Bazley's bounds for two particles on a sphere, with Lorentzian repulsion

Two spin-½ fermions on the surface of a sphere in ℝ³ have H = −½(∇₁² + ∇₂²) + V, with V = 5/(0.25 + r²) along the chord r, for unit radius. E is the lowest level of symmetry ¹S, whose states are functions of r alone.

Bounds are rounded outwards (lower ones down, upper ones up). Gaps come from the printed numbers.

Write the state as f(r) times the free state with orbital momenta 0 and 0. On f, H = K + V, and means ⟨…⟩ have the weight r on [0, 2]. Here Krᵏ = ¼k(k + 2) rᵏ − k² rᵏ⁻², so Kr² = −4 + 2r² and Kr⁴ = −16r² + 6r⁴. ⟨Krᵏ⟩ = 0 gives ⟨r²⟩ = 2, ⟨r⁴⟩ = 16/3, ⟨r⁶⟩ = 16, ⟨r⁸⟩ = 256/5 and ⟨r¹⁰⟩ = 512/3.

K has eigenfunctions f₀ = 1, f₁ = 1 − (1/2)r² and f₂ = 1 − (3/2)r² + (3/8)r⁴, at 0, 2 and 6, and ⟨f₁²⟩ = ⟨1 − r² + (1/4)r⁴⟩ = 1 − 2 + 4/3 = 1/3 and ⟨f₂²⟩ = ⟨1 − 3r² + 3r⁴ − (9/8)r⁶ + (9/64)r⁸⟩ = 1 − 6 + 16 − 18 + 36/5 = 1/5. If P projects on the first n, Schwarz's inequality gives Bazley's V ≥ P(PV⁻¹P)⁻¹P. K plus this smaller operator is an n × n matrix with all other levels untouched, so its levels are lower bounds. V⁻¹ = (0.25 + r²)/5 needs
⟨f₀|0.25 + r²|f₀⟩ = ⟨1/4 + r²⟩ = 1/4 + 2 = 9/4
⟨f₀|0.25 + r²|f₁⟩ = ⟨1/4 + (7/8)r² − (1/2)r⁴⟩ = 1/4 + 7/4 − 8/3 = −2/3
⟨f₁|0.25 + r²|f₁⟩ = ⟨1/4 + (3/4)r² − (15/16)r⁴ + (1/4)r⁶⟩ = 1/4 + 3/2 − 5 + 4 = 3/4
⟨f₀|0.25 + r²|f₂⟩ = ⟨1/4 + (5/8)r² − (45/32)r⁴ + (3/8)r⁶⟩ = 1/4 + 5/4 − 15/2 + 6 = 0
⟨f₁|0.25 + r²|f₂⟩ = ⟨1/4 + (1/2)r² − (55/32)r⁴ + (69/64)r⁶ − (3/16)r⁸⟩ = 1/4 + 1 − 55/6 + 69/4 − 48/5 = −4/15
⟨f₂|0.25 + r²|f₂⟩ = ⟨1/4 + (1/4)r² − (9/4)r⁴ + (87/32)r⁶ − (279/256)r⁸ + (9/64)r¹⁰⟩ = 9/20.
Normalized, V⁻¹ ≈ [[0.4500, −0.2309, 0], [−0.2309, 0.4500, −0.2066], [0, −0.2066, 0.4500]], which is inverted before rounding.
n = 1 gives the level 5/(9/4) ≈ 2.222, but f₁ stays at 2, so only E ≥ 2.
For n = 2, inverting and adding K gives [[3.0168, 1.5482], [1.5482, 5.0168]], with lowest eigenvalue 4.0168 − √(1² + 1.5482²) ≈ 2.174 < 6, so E ≥ 2.173.
For n = 3, inverting and adding K gives [[3.335, 2.168, 0.995], [2.168, 6.225, 1.940], [0.995, 1.940, 9.113]], with lowest eigenvalue 2.174 < 12, so E ≥ 2.174.

Rayleigh–Ritz in the same functions gives upper bounds. Here are the bounds on E, with gaps relative to V's shift of this level, about 2.17.
n | lower | upper | gap
1 | 2.000 | 3.542 | 71%
2 | 2.17368 | 2.17459 | 0.042%
4 | 2.174142 | 2.174160 | 0.00083%
8 | 2.174155345 | 2.174155443 | 4.5×10⁻⁶%
16 | 2.17415543450 | 2.17415543453 | 1.4×10⁻⁹%
Altogether 2.17415543450 ≤ E ≤ 2.17415543453.